Which of P, Q, G, T1 and T2 are needed: the valence electrons of SiS⁻ at 4.10 Å

SiS⁻, with its nuclei 4.10 Å apart along z. We keep 11 electrons in 8 atom-centred combinations of ROHF/cc-pVDZ orbitals of the doublet, and freeze the other 20. They are 1 = s(S), 2 = s(Si), 3 = py(S), 4 = px(S), 5 = p(Si→S), 6 = p(S→Si), 7 = px(Si), 8 = py(Si).

H = Σ h_pq E_pq + ½ Σ (pq|rs)(E_pq E_rs − δ_qr E_ps), where E_pq = a_p†a_q + b_p†b_q, and a and b annihilate up and down electrons. Our bounds are for this finite model, defined by these rounded integrals, with h_pq = h_qp, (pq|rs) = (qp|rs) = (rs|pq) and all others zero. Repulsion integrals under 2 were replaced by their mean field. All energies are in millihartree.
h11 = −3598, h22 = −2327, h33 = −3007, h44 = −3007, h55 = −2093, h66 = −3049, h77 = −1977, h88 = −2018, h12 = −1, h15 = −3, h16 = −98, h25 = −176, h26 = 11, h38 = −5, h47 = −5, h56 = 36
(11|11) = 518, (11|22) = 122, (11|33) = 465, (11|44) = 465, (11|55) = 143, (11|66) = 463, (11|77) = 123, (11|88) = 124, (22|22) = 408, (22|33) = 121, (22|44) = 121, (22|55) = 348, (22|66) = 131, (22|77) = 356, (22|88) = 371, (33|33) = 459, (33|44) = 408, (33|55) = 141, (33|66) = 408, (33|77) = 122, (33|88) = 124, (44|44) = 459, (44|55) = 141, (44|66) = 408, (44|77) = 123, (44|88) = 123, (55|55) = 350, (55|66) = 156, (55|77) = 307, (55|88) = 318, (66|66) = 460, (66|77) = 132, (66|88) = 133, (77|77) = 349, (77|88) = 320, (88|88) = 374
(13|13) = 101, (14|14) = 101, (16|16) = 98, (25|25) = 70, (27|27) = 76, (28|28) = 80, (34|34) = 26, (36|36) = 25, (46|46) = 25, (56|56) = 3, (57|57) = 20, (58|58) = 21, (78|78) = 20
(11|16) = −7, (11|25) = 21, (11|26) = −4, (11|56) = −11, (22|15) = −4, (22|16) = 16, (22|25) = −12, (22|26) = 2, (22|56) = −7, (33|16) = 2, (33|25) = 20, (33|26) = −3, (33|56) = −8, (44|16) = 2, (44|25) = 20, (44|26) = −3, (44|56) = −8, (55|15) = −3, (55|16) = 22, (55|25) = 22, (55|56) = −2, (66|15) = 2, (66|16) = 12, (66|25) = 24, (66|26) = −3, (66|56) = −7, (77|15) = −3, (77|16) = 16, (77|25) = 5, (77|56) = −4, (88|15) = −3, (88|16) = 16, (88|25) = 7, (88|56) = −5
(13|28) = 3, (13|36) = 3, (13|58) = 2, (14|27) = 3, (14|46) = 3, (14|57) = 2, (15|16) = −5, (16|25) = 5, (16|56) = 5, (25|26) = −4, (25|56) = 3, (27|57) = 6, (28|58) = 8

We want the energy E of the lowest doublet to within 5. In which order should the standard conditions be added, and which make others redundant? The variational 2-RDM (two-electron reduced density matrix) lower bound, or bootstrap, is a semidefinite program. Its unknowns are the one- and two-body moments (expectation values), and it minimizes ⟨H⟩ under conditions that the true state meets. The moments that it finds, the minimizer, need not be those of any state. They can be taken real, and averaged over spin rotations and the changes of orbitals' signs that leave H unchanged. For an open shell, averaging over rotations makes the program smaller but the bound weaker. They obey the sum rules ⟨N⟩ = 11, ⟨E_pq N⟩ = 11⟨E_pq⟩ and ⟨S²⟩ = ¾. The usual conditions are ⟨O†O⟩ ≥ 0 for every O that removes two electrons (the P condition), adds two (Q) or moves one (G), and each splits into a singlet and a triplet block by the spin of O. We start with P alone. We leave aside doublet T2, which is by far the largest block. At each step we try several further conditions, and keep the cheapest that meets the target, or else the cheapest that gains at least half as much as the best.

For orbital 1, say, α1 = a1†a1, β1 = b1†b1, α1′ = 1 − α1, n1 = E11, m1 = 2 − n1, q1 = n1 − 1, S1 is its spin, and z1, s1 and d1 project on zero, single and double occupation. A configuration lists the number of electrons in each orbital. The upper bound comes from a truncated configuration-interaction (CI) trial state, here CI in the configurations 22120211, 22121111, 22221110, 20122211, 21121211, 21122111, 12121211 and 22222010, at −16755.352. Its main configurations, with their weights rounded down, are 22120211 68.1%, 22121111 29.2%, 20122211 0.87%, 21121211 0.70%, 22221110 0.52%, 21122111 0.34%. We build several such states with the help of full CI, which is affordable here, and pick one with a small error. Full CI also guides the search, by showing how much is left to gain. Numbers are computed in floating point unless they are called proved. Proved bounds are rounded outwards. Unproved energies and gains can be off by 1 in their last digit, as we round them so that they add up. Working uses the printed numbers, an expectation value given without working uses the unrounded moments, and a 0 may be a small number rounded.

Step 1. P alone gives −25941.870, which leaves a gap of 9186.518. We show a few of the moments, rounded, in units of 10⁻³. We mostly pick ones that differ a lot from the trial state's, or that a test below depends on.
moment | meaning | trial state | minimizer
m1 | holes in s(S) | 1 | −3441
m2 | holes in s(Si) | 28 | −3468
m1m2 | holes in s(S) times holes in s(Si) | 0 | 36433
S1·S2 | spin correlation of s(S) and s(Si) | 0 | −3706
S2·S5 | spin correlation of s(Si) and p(Si→S) | −5 | 1
E61 | an electron from s(S) to p(S→Si) | −18 | −466
E61E52 | electrons from s(S) to p(S→Si) and from s(Si) to p(Si→S) | 0 | −1876
Against the trial state, the minimizer changes the terms of H that move no electrons by −9124.34. Among the others, it saves most on moving an electron from s(S) to p(S→Si) (−56.81), then two electrons from s(S) and s(Si) to p(Si→S) and p(S→Si) (−18.76).

To find the numbered tests, we scan thousands of simple inequalities at the minimizer, and pick a few that it breaks, favouring short ones with a large estimated gain.

(1) This tests a diagonal element of Q on s(Si) and p(Si→S), with u = a2†b5†.
⟨u†u⟩ = ⟨α2′β5′⟩ = ⟨α2′ − α2′β5⟩ = −1734 − 9 = −1743, which is impossible. The trial state gives 3.5.

(2) This tests the spins and occupations of s(S) and s(Si) with the G operators u = a1†a2 and v = b1†b2.
⟨u†u⟩ = ⟨α1′α2⟩ = ⟨α1′ − α1′α2′⟩ = −1720 − 7873 = −9593, which is already impossible
⟨v†v⟩ = ⟨β1′β2⟩ = ⟨β1′ − β1′β2′⟩ = −1720 − 7873 = −9593, which is already impossible
⟨u†v⟩ = ⟨a1†b2†b1a2⟩ = 2471
For O = u − v, ⟨O†O⟩ = −9593 + (−9593) − 2(2471) = −24128, which is impossible. The trial state gives 1.2.

Erdahl's T1 condition is ⟨O†O + OO†⟩ ≥ 0 for any sum O of products of three annihilators. The three-body terms cancel. T2 is like T1, but for products of a creator followed by two annihilators. Doublet or quartet limits O to that spin.
A condition's cost is its number of Lagrange multipliers: one for an equation or inequality, and r(r + 1)/2 for each spin block with r rows, which makes 6304 for P, Q and G. Its least eigenvalue is that of its matrix at the current minimizer, in the moments' units, with a row for each distinct product of operators. Its gain is the rise in the bound when we add it and solve again.
condition | cost | least eigenvalue | gain
singlet Q | 666 | −4482 | 5269.447
triplet Q | 406 | −1746 | 4256.319
singlet G | 2080 | −24667 | 8629.412
triplet G | 2080 | −12209 | 6297.625
doublet T1 | 14196 | −4486 | 6452.093
quartet T1 | 1596 | −1749 | 4025.185
quartet T2 | 25200 | −12210 | 8173.920
We keep singlet Q, and the gap falls to 3917.071.

Step 2.
moment | meaning | trial state | minimizer
m1 | holes in s(S) | 1 | −2041
m2q8 | holes in s(Si) times excess electrons in py(Si) | 0 | 1502
S1·S2 | spin correlation of s(S) and s(Si) | 0 | 1622
S3·S8 | spin correlation of py(S) and py(Si) | −486 | 1202
E61E52 | electrons from s(S) to p(S→Si) and from s(Si) to p(Si→S) | 0 | −5898

(3) X = α1′ + α4′ − β1′ takes integer values, so X(X − 1) ≥ 0.
⟨½X(X − 1)⟩ = ⟨β1′ − α1′β1′ + α1′α4′ − β1′α4′⟩ = −1020 − 172 + (−1364) − (−681) = −1875, which is impossible. The trial state gives 0.6.

(4) This tests a diagonal element of T1 on s(Si), p(Si→S) and py(Si), with u = a2b5a8, writing (u,v) for ⟨u†v + vu†⟩.
(u,u) = ⟨α2β5α8 + α2′β5′α8′⟩ = ⟨α2′ − α2′β5 − α2′α8 + β5α8⟩ = −2 − 254 − 500 + 6 = −750, which is impossible. The trial state gives 57.

condition | cost | least eigenvalue | gain
triplet Q | 406 | −1370 | 3371.455
singlet G | 2080 | −5218 | 3418.796
triplet G | 2080 | −2224 | 2140.000
doublet T1 | 14196 | −1029 | 2577.816
quartet T1 | 1596 | −1714 | 1795.954
quartet T2 | 25200 | −2862 | 3373.681
We keep triplet Q, and the gap falls to 545.616.

Step 3.
moment | meaning | trial state | minimizer
m4 | holes in px(S) | 0 | 988
m4q8 | holes in px(S) times excess electrons in py(Si) | 0 | −2886
q3m4 | excess electrons in py(S) times holes in px(S) | 0 | 988
S4·S8 | spin correlation of px(S) and py(Si) | 0 | −1928
E52 | an electron from s(Si) to p(Si→S) | 118 | 170

(5) X = m4 + m6 − q3 − 1, or 4 less the electrons in py(S), px(S) and p(S→Si), takes integer values, so X² ≥ X.
⟨X⟩ = ⟨m4 + m6 − q3 − 1⟩ = 988 + 991 − 489 − 1000 = 490
⟨X²⟩ = ⟨2 + 2 q3 − m4 − m6 − s3 + 2 z4 + 2 z6 − 2 q3m4 − 2 q3m6 + 2 m4m6⟩ = 2000 + 2(489) − 988 − 991 − 511 + 2(0) + 2(0) − 2(988) − 2(991) + 2(0) = −3470
⟨½X(X − 1)⟩ = ½(−3470) − ½(490) = −1980, which is impossible. The trial state gives 704.

(6) This tests the spins and occupations of px(S) and py(Si) with the G operators u = a4†a8 and v = b4†b8.
⟨u†u⟩ = ⟨α4′α8⟩ = 168
⟨v†v⟩ = ⟨β4′β8⟩ = 168
⟨u†v⟩ = ⟨a4†b8†b4a8⟩ = 1285
For O = u − v, ⟨O†O⟩ = 168 + 168 − 2(1285) = −2234, which is impossible. The trial state gives 0.

condition | cost | least eigenvalue | gain
singlet G | 2080 | −1445 | 508.882
triplet G | 2080 | −1118 | 2.171
doublet T1 | 14196 | −500 | 246.967
quartet T1 | 1596 | −265 | 148.133
quartet T2 | 25200 | −1141 | 244.005
The last addition has cut the gain of triplet G from 2140.000 to 2.171. We keep singlet G, and the gap falls to 36.734.

Step 4.
moment | meaning | trial state | minimizer
s3 | py(S) singly occupied | 995 | 420
z2 | s(Si) empty | 9 | 65
n5q8 | electrons in p(Si→S) times excess electrons in py(Si) | −6 | −251
S3·S7 | spin correlation of py(S) and px(Si) | −482 | −38
E82² | a pair from s(Si) to py(Si) | 0 | −155
Against the trial state, the minimizer changes the terms of H that move no electrons by −20.38. Among the others, it saves most on moving a pair from s(Si) to py(Si) (−12.44).

(7) An odd number of electrons in p(Si→S) leaves a net spin. With Y = n5 − 1 and T = 2 S2 + S5, Y + 2Tz is odd, so its square is at least 1, and averaging over rotations gives 3Y² + 4T² ≥ 3.
⟨Y²⟩ = ⟨1 − n5 + 2 d5⟩ = 1000 − 689 + 2(14) = 339
⟨T²⟩ = ⟨3 s2 + ¾ s5 + 4 S2·S5⟩ = 3(−79) + ¾(661) + 4(−7) ≈ 231
⟨3Y² + 4T² − 3⟩ = 3(339) + 4(231) − 3000 = −1059, which is impossible. The trial state gives 44.

(8) This tests the spins and occupations of s(Si), p(Si→S) and py(Si) with the T1 operators u = a2a5b8 and v = a2b5a8.
(u,u) = ⟨α2α5β8 + α2′α5′β8′⟩ = ⟨α2′ − α2′α5 − α2′β8 + α5β8⟩ = 26 − 26 − 23 + 74 = 51
(v,v) = ⟨α2β5α8 + α2′β5′α8′⟩ = ⟨α2′ − α2′β5 − α2′α8 + β5α8⟩ = 26 − 21 − 23 + 74 = 56
(u,v) = ⟨−a5†b8†b5a8⟩ = 71
For O = u − v, (O,O) = 51 + 56 − 2(71) = −35, which is impossible. The trial state gives 30.

condition | cost | least eigenvalue | gain
triplet G | 2080 | −105 | 7.283
doublet T1 | 14196 | −73 | 4.340
quartet T1 | 1596 | −41 | 0.151
quartet T2 | 25200 | −134 | 9.375
The last addition has raised the gain of triplet G from 2.171 to 7.283. We keep triplet G, and the gap falls to 29.451.

Step 5.
moment | meaning | trial state | minimizer
q3 | excess electrons in py(S) | 5 | 556
s3 | py(S) singly occupied | 995 | 444
z2 | s(Si) empty | 9 | 20
m4q7 | holes in px(S) times excess electrons in px(Si) | 0 | 59
E82² | a pair from s(Si) to py(Si) | 0 | −70

(9) An odd number of electrons in s(S) and px(S) leaves a net spin. With Y = m1 + m4 − 2 q7 − 1 and T = S1 − S4, Y + 2Tz is odd, so 3Y² + 4T² ≥ 3.
⟨Y²⟩ = ⟨5 − m1 − m4 + 4 q7 + 2 z1 + 2 z4 − 4 s7 + 2 m1m4 − 4 m1q7 − 4 m4q7⟩ = 5000 − 1 − 338 + 4(−35) + 2(0) + 2(0) − 4(962) + 2(0) − 4(0) − 4(59) = 437
⟨T²⟩ = ⟨¾ s1 + ¾ s4 − 2 S1·S4⟩ = ¾(1) + ¾(337) − 2(0) = 253.5
⟨3Y² + 4T² − 3⟩ = 3(437) + 4(253.5) − 3000 = −675, which is impossible. The trial state gives 0.

(10) This tests the amplitude for moving an electron from s(Si) to p(Si→S) with the T2 operators u = b2†a2b7, v = b2†a5b7 and w = b5†a2b7.
(u,u) = ⟨α2β2′β7 + α2′β2β7′⟩ = ⟨α2′ − α2′β2′ − α2′β7 + β2′β7⟩ = 25 − 20 − 17 + 10 = −2, which is already impossible
(v,v) = ⟨β2′α5β7 + β2α5′β7′⟩ = ⟨1 − β2′ − α5 − β7 + β2′α5 + β2′β7 + α5β7⟩ = 1000 − 25 − 341 − 483 + 20 + 10 + 107 = 288
(w,w) = ⟨α2β5′β7 + α2′β5β7′⟩ = ⟨β7 + α2′β5 − α2′β7 − β5β7⟩ = 483 + 20 − 17 − 210 = 276
(u,v) = ⟨−a5†a2 + a5†a2β2′ + a5†a2β7⟩ = −49 + (−6) + 27 = −28
(u,w) = ⟨b5†b2α2′ − b5†b2β7⟩ = −6 − 21 = −27
(v,w) = ⟨−a5†b5†b2a2⟩ = 62
For O = 11u + v + w, (O,O) = 121(−2) + 288 + 276 + 22(−28) + 22(−27) + 2(62) = −764, which is impossible. The trial state gives 73.

condition | cost | least eigenvalue | gain
doublet T1 | 14196 | −59 | 2.351
quartet T1 | 1596 | 5.5 | 0.000
quartet T2 | 25200 | −24 | 2.093
We keep doublet T1, and the gap falls to 27.100.

We stop here, at our limit of five steps.

The bound falls short of the target.

T2′ extends T2 by letting each of its two squares add its own single annihilators, on any of the same orbitals, to O.
We are left with singlet P, triplet P, singlet Q, triplet Q, singlet G, triplet G and doublet T1, which cost 20500 and leave 27.100. For comparison, P, Q and G leave 29.451, and all nine blocks leave 26.252. Adding all of T2′ to those, at a cost of 164856, would leave 21.348.

For the member of the multiplet with Sz = S, which S₊ annihilates, instead of the average over rotations, P, Q and G alone would cost 18200 and leave an energy gap of 27.145.

For the conditions that we kept, the Lagrange multipliers write H as a constant plus terms with nonnegative expectation values (a sum-of-squares certificate, too long to print). Rounding them and the trial state, checking in exact arithmetic and rounding the result outwards proves −16782.452 ≤ E ≤ −16755.352.
Evaluating the certificate in the trial state shows where the remaining gap is, rounded so as to add up: 2.827 in singlet Q, 0.220 in triplet Q, 21.382 in singlet G, 0.804 in triplet G and 1.867 in doublet T1. The other conditions have under 0.001 each. Full CI gives −16756.642, so 1.290 of the gap is the trial state's own error.